Sharing out the kinetic energy in He₂H⁴⁺ as a bent triatomic

Nuclei 1–3, of charges 2, 1, 2, are fixed in the xy plane with R₁₂ = 2, R₂₃ = 2 and an angle of 75° at 2, which the x axis bisects. An electron in ℝ³, at distances r₁, r₂, r₃ from them, has H = −½Δ − 2/r₁ − 1/r₂ − 2/r₃ in atomic units. How well do fragments of fewer than 3 nuclei bound its ground energy E from below?

Bounds are rounded outwards (lower ones down, upper ones up). Gaps, and the percentages of them closed, come from the printed bounds.

The point group C₂v makes the sites within {1,3} equivalent. The distances are
site | to 1 | to 2 | to 3
1 | 0 | 2 | 2.44
2 | 2 | 0 | 2

If H is an average of Hamiltonians with charges on fewer sites, E is at least the average of their ground energies, since H's ground state is a trial state for each of these fragments. If each fragment's weight is shared among its images under C₂v, it's enough to match the total charges 4 on {1,3} and 1 on {2}. Single atoms do best with charge 5 each and the weights 4/5 and 1/5, which gives E ≥ −12.5. For more sites, a search with linear programs picks weights, and charges in steps of 0.5. Pairs are certified in spheroidal coordinates.

With nearest-neighbour pairs:
−½Δ − 4/r₁ − 1/r₂ (sites 2 apart) ≥ −8.501, weight 1
Its images average to H, so E ≥ −8.501.

With all pairs:
−½Δ − 2.5/r₁ − 2.5/r₂ (sites 2 apart) ≥ −4.528, weight 2/5
−½Δ − 2.5/r₁ − 2.5/r₃ (sites 2.44 apart) ≥ −4.222, weight 3/5
The charges add up: (2/5)(2.5) + (3/5)(5) = 4 on {1,3}; (2/5)(2.5) = 1 on {2}. So E ≥ −(2/5)(4.528) − (3/5)(4.222) ≥ −4.345.

All 3 nuclei together, with 16 Sturmian shells each, give −3.480 ≤ E ≤ −3.465 in 2.7 s. Gaps are measured from −3.465.
fragments | site sets tried | lower | gap/(−E) | previous gap closed | added time
atoms | 2 | −12.5 | 261% | – | –
nearest-neighbour pairs | 1 | −8.501 | 145% | 44% | 0.3 s
all pairs | 2 | −4.345 | 25% | 83% | 0.1 s

By weight, the chosen pairs are 2.26 apart, against 2.15 over all 3 pairs. Searching again without one pair and its equivalents takes −4.345 to −8.501 for {1,3} and −5.348 for {1,2}. The pair bound lets each fragment choose its own state, with these uncertified moments:
state | ⟨−½Δ⟩ | ⟨1/r⟩ at 1,3 | ⟨1/r⟩ at 2
{1,2}, charges 2.5, 2.5 | 2.76 | 1.46 | 1.46
{1,3}, charges 2.5, 2.5 | 2.88 | 1.42 | –
all 3 | 1.7 | 1.14 | 0.578
On average they pay 2.83 of kinetic energy for 7.18 of attraction, where the real state pays 1.7 for 5.2.

The nuclei repel by at least 3.642, so the −4.345 from all pairs, unlike the atoms' bound, puts this geometry above −2, the energy of He⁺ and 2 distant bare nuclei.